Is the CCSD density matrix that of any state? H₃PSH⁺ with P–S at 3.5 Å, (8e, 8o)

The model geometry is Cs, with these bond lengths in Å: P–S 2.05; P–H1, P–H2 1.41; P–H3 1.40; S–H4 1.35. Angles: H3–P–S 106°, H1–P–S 115°, H4–S–P 95°. Dihedrals: H1–P–S–H4 62°, H3–P–S–H4 180°. From there P–S is set to 3.5 Å, the pieces moving rigidly. H is the Coulomb Hamiltonian of 8 electrons in the 8 natural orbitals of a ¹A′ CASSCF/cc-pVDZ solution, with 13 inner orbitals (10 a′, 3 a″) kept full. This finite model is defined by its integrals in double precision, and its lower bounds say nothing about the continuum.

Orbitals (Cs labels; main atomic weights):
1 (a′): σ(P–H1, P–H2); H1/H2 1s 38%, P 3s 29%, P 3p 26%
2 (a′): σ(S–H4); S 3p 57%, H4 1s 40%
3 (a″): σ(P–H1, P–H2); P 3p 48%, H1/H2 1s 48%
4 (a′): σ(P–S); P 3p 47%, S 3p 41%
5 (a′): σ*(P–S); S 3p 58%, P 3p 32%
6 (a′): σ*(S–H4); H4 1s 53%, S 3p 37%
7 (a′): σ*(P–H1, P–H2); H1/H2 1s 54%, P 3p 25%
8 (a″): σ*(P–H1, P–H2); H1/H2 1s 48%, P 3p 46%

The determinant Φ with occupations |22220000⟩ lies at −740.1731 hartree. E is H's lowest singlet eigenvalue, in millihartree (mEh) from there, and −E will be called the correlation energy. Which positivity conditions do the CCSD moments break, and does that take the CCSD energy below E?

Energy bounds are rounded outwards (lower ones down, upper ones up), and the Hartree–Fock, MP2, CCSD and CCSD(T) energies towards E. The bounds' gaps, and the percentages that follow, come from the printed numbers.

⟨H⟩ is linear in the one- and two-electron density matrices (the moments), so its minimum under conditions that every state obeys is a lower bound, here certified in interval arithmetic. The minimizing moments are called the optimum. With annihilators a, occupations n = a†a and their total N, ⟨B†B⟩ ≥ 0 for any linear combination B of monomials aa (D), a†a† (Q) or a†a (G). For aaa (T1) or a†aa (T2), the three-electron terms cancel in ⟨B†B + BB†⟩ ≥ 0. The moments are spin-invariant, and obey the sum rules ⟨X(N − 8)⟩ = ⟨XS_z⟩ = 0 for X = 1 or a†a.

Full CI (924 ¹A′ functions) gives a state Ψ with the leading weights |22220000⟩ 0.764, |22202000⟩ 0.201, |20220200⟩ 0.0090, |12120011⟩ 0.0056, |22020002⟩ 0.0031, |20202200⟩ 0.0025. Ψ proves E ≤ −124.781 and is numerically exact, so a lower bound's gap to that is its own slack. MP2, CCSD (iterated from the CISD amplitudes) and CCSD(T) are floating-point values for the same H, on the restricted Hartree–Fock solution that Φ relaxes to. Its HOMO–LUMO gap is 0.27 hartree. In mEh from Φ, it lies at −9.196, MP2 at −75.114, CCSD at −123.157 and CCSD(T) at −124.905.

The CCSD moments are symmetrized matrix elements between its left (Λ) and right states. They obey the sum rules and give its energy, but since the two states differ, squares need not be positive. Like the optima, they are uncertified. In this selection, n with no arrow counts both spins, and S is an orbital's spin.
rounded mean of | Ψ | CCSD | DQG+T1+T2 | DQG
n₁ | 1.983 | 1.984 | 1.983 | 1.979
n₂ | 1.975 | 1.975 | 1.975 | 1.970
n₃ | 1.974 | 1.975 | 1.974 | 1.969
n₄ | 1.581 | 1.591 | 1.581 | 1.597
n₅ | 0.420 | 0.409 | 0.420 | 0.408
n₆ | 0.025 | 0.025 | 0.025 | 0.028
n₇ | 0.022 | 0.021 | 0.022 | 0.025
n₈ | 0.020 | 0.019 | 0.020 | 0.025
a†₅↑a†₅↓a₄↓a₄↑ | −0.404 | −0.401 | −0.403 | −0.396
a†₆↑a†₆↓a₂↓a₂↑ | −0.108 | −0.108 | −0.108 | −0.112
a†₈↑a†₈↓a₃↓a₃↑ | −0.063 | −0.063 | −0.063 | −0.069
S₁·S₃ | −0.006 | −0.006 | −0.006 | −0.006
S₇·S₈ | −0.006 | −0.006 | −0.006 | −0.003

An eigenvalue is the least value of a condition's mean square over B with coefficients of norm 1. For the CCSD moments:
condition | eigenvalue | its operator B
D | −0.00039 | 0.54 a₇↓a₅↑ − 0.54 a₇↑a₅↓ − 0.34 a₅↓a₅↑ − 0.32 a₇↓a₇↑ − 0.29 a₈↓a₈↑ + …
Q | −0.00029 | 0.56 a†₁↑a†₄↓ − 0.56 a†₁↓a†₄↑ − 0.44 a†₄↑a†₄↓ − 0.23 a†₅↑a†₅↓ − 0.17 a†₁↑a†₁↓ + …
G | −0.00074 | 0.36 a†₂↑a₆↑ + 0.36 a†₂↓a₆↓ − 0.34 a†₄↑a₅↑ − 0.34 a†₄↓a₅↓ − 0.32 a†₃↑a₈↑ + …
T1 | −0.00007 | 0.61 a₆↓a₄↑a₂↑ − 0.49 a₆↑a₄↑a₂↓ − 0.33 a₅↑a₄↓a₄↑ + 0.25 a₈↑a₄↓a₃↑ + 0.22 a₇↑a₄↓a₄↑ + …
T2 | −0.0025 | 0.51 a†₄↓a₅↓a₅↑ − 0.46 n₅↑a₄↑ − 0.46 n₅↓a₄↑ + 0.34 n₄↓a₄↑ − 0.17 n₇↓a₄↑ + …

CCSD violates D, for example on orbitals 5 [σ*(P–S)] and 7 [σ*(P–H1, P–H2)]. For B = a₇↑a₅↑, B†B = n₅↑n₇↑ has the mean 0.00226 in Ψ, but −0.00006 in CCSD.

CCSD violates Q, for example on orbitals 3 [σ(P–H1, P–H2)] and 4 [σ(P–S)]. For B = a†₃↑a†₄↑, B†B = (1−n₃↑)(1−n₄↑) = 1 − n₃↑ − n₄↑ + n₃↑n₄↑ has the mean 0.00264 in Ψ, but −0.00006 in CCSD.

CCSD violates G, for example on orbitals 2 [σ(S–H4)], 4 [σ(P–S)], 5 [σ*(P–S)] and 6 [σ*(S–H4)]. Take B₁ = a†₅↓a₂↓ and B₂ = a†₄↑a₆↑.
rounded mean of | Ψ | CCSD
B₁†B₁ = n₂↓(1−n₅↓) = n₂↓ − n₂↓n₅↓ | 0.78058 | 0.78339
B₂†B₂ = (1−n₄↑)n₆↑ = n₆↑ − n₄↑n₆↑ | 0.00292 | 0.00030
B₁†B₂ = a†₂↓a₅↓a†₄↑a₆↑ = a†₂↓a†₄↑a₆↑a₅↓ | −0.01648 | −0.01715
In the last column the cross term's size exceeds the Cauchy–Schwarz limit √(0.78339×0.00030) = 0.01533. For B = B₁ + 36B₂, ⟨B†B⟩ = 0.78339 + 1296×0.00030 − 72×0.01715 = −0.06261, against 3.37834 in Ψ.

CCSD violates T1, for example on orbitals 2 [σ(S–H4)], 4 [σ(P–S)] and 6 [σ*(S–H4)]. Take B₁ = a₆↓a₆↑a₄↑ and B₂ = a₆↓a₄↑a₂↑ (braces are anticommutators).
rounded mean of | Ψ | CCSD
{B₁†, B₁} = n₄↑n₆↑n₆↓ + (1−n₄↑)(1−n₆↑)(1−n₆↓) = 1 − n₄↑ − n₆↑ − n₆↓ + n₄↑n₆↑ + n₄↑n₆↓ + n₆↑n₆↓ | 0.215266 | 0.215424
{B₂†, B₂} = n₂↑n₄↑n₆↓ + (1−n₂↑)(1−n₄↑)(1−n₆↓) | 0.000063 | 0.000008
{B₁†, B₂} = −[n₄↑n₆↓ − (1−n₄↑)(1−n₆↓)]a†₆↑a₂↑ = (1 − n₄↑ − n₆↓)a†₆↑a₂↑ | 0.002658 | −0.002853
In the last column the cross term's size exceeds the Cauchy–Schwarz limit √(0.215424×0.000008) = 0.001313. For B = B₁ + 49B₂, ⟨B†B + BB†⟩ = 0.215424 + 2401×0.000008 − 98×0.002853 = −0.044962, against 0.627013 in Ψ.

CCSD violates T2, for example on orbitals 2 [σ(S–H4)], 5 [σ*(P–S)] and 6 [σ*(S–H4)]. Take B₁ = a†₆↓a₅↑a₂↑ and B₂ = a†₆↓a₆↑a₅↑.
rounded mean of | Ψ | CCSD
{B₁†, B₁} = n₂↑n₅↑(1−n₆↓) + (1−n₂↑)(1−n₅↑)n₆↓ = n₆↓ + n₂↑n₅↑ − n₂↑n₆↓ − n₅↑n₆↓ | 0.215752 | 0.215697
{B₂†, B₂} = n₅↑n₆↑(1−n₆↓) + (1−n₅↑)(1−n₆↑)n₆↓ | 0.000063 | 0.000008
{B₁†, B₂} = −[n₅↑(1−n₆↓) − (1−n₅↑)n₆↓]a†₂↑a₆↑ = −(n₅↑ − n₆↓)a†₂↑a₆↑ | −0.002641 | 0.002859
In the last column the cross term's size exceeds the Cauchy–Schwarz limit √(0.215697×0.000008) = 0.001314. For B = B₁ − 49B₂, ⟨B†B + BB†⟩ = 0.215697 + 2401×0.000008 − 98×0.002859 = −0.045277, against 0.625833 in Ψ.

The lower bounds L are:
conditions | L | gap over −E | seconds
DQ | −754.620 | 505% | 0.2
DQG | −132.482 | 6.2% | 0.2
DQG+T1 | −125.716 | 0.75% | 0.5
DQG+T1+T2 | −124.871 | 0.072% | 4.0
Each comes with an identity ⟨H⟩ − L = a sum of squares, which holds for any moments that obey the sum rules. Split by condition, the certificates found give, in mEh:
certificate | moments | D | Q | G | T1 | T2 | rounding | ⟨H⟩ − L
DQ | Ψ | 439.557 | 190.282 | – | – | – | 0.000 | 629.839
DQ | CCSD | 440.390 | 191.073 | – | – | – | 0.000 | 631.463
DQG | Ψ | 1.253 | 1.037 | 5.410 | – | – | 0.001 | 7.701
DQG | CCSD | 1.380 | 1.168 | 6.777 | – | – | 0.000 | 9.325
DQG+T1 | Ψ | 0.017 | 0.089 | 0.246 | 0.583 | – | 0.000 | 0.935
DQG+T1 | CCSD | 0.031 | 0.188 | 1.363 | 0.977 | – | 0.000 | 2.559
DQG+T1+T2 | Ψ | 0.002 | 0.013 | 0.022 | 0.012 | 0.040 | 0.001 | 0.090
DQG+T1+T2 | CCSD | 0.035 | 0.093 | 0.328 | 0.084 | 1.174 | 0.000 | 1.714

CCSD is at least 1.624 mEh above E (about 1.3% of −E), although no state has its moments. Only DQG+T1+T2 shows that CCSD(T) is below E, and puts it at least 0.034 mEh below (about 0.027% of −E). MP2 is at least 49.667 mEh above E (about 40% of −E).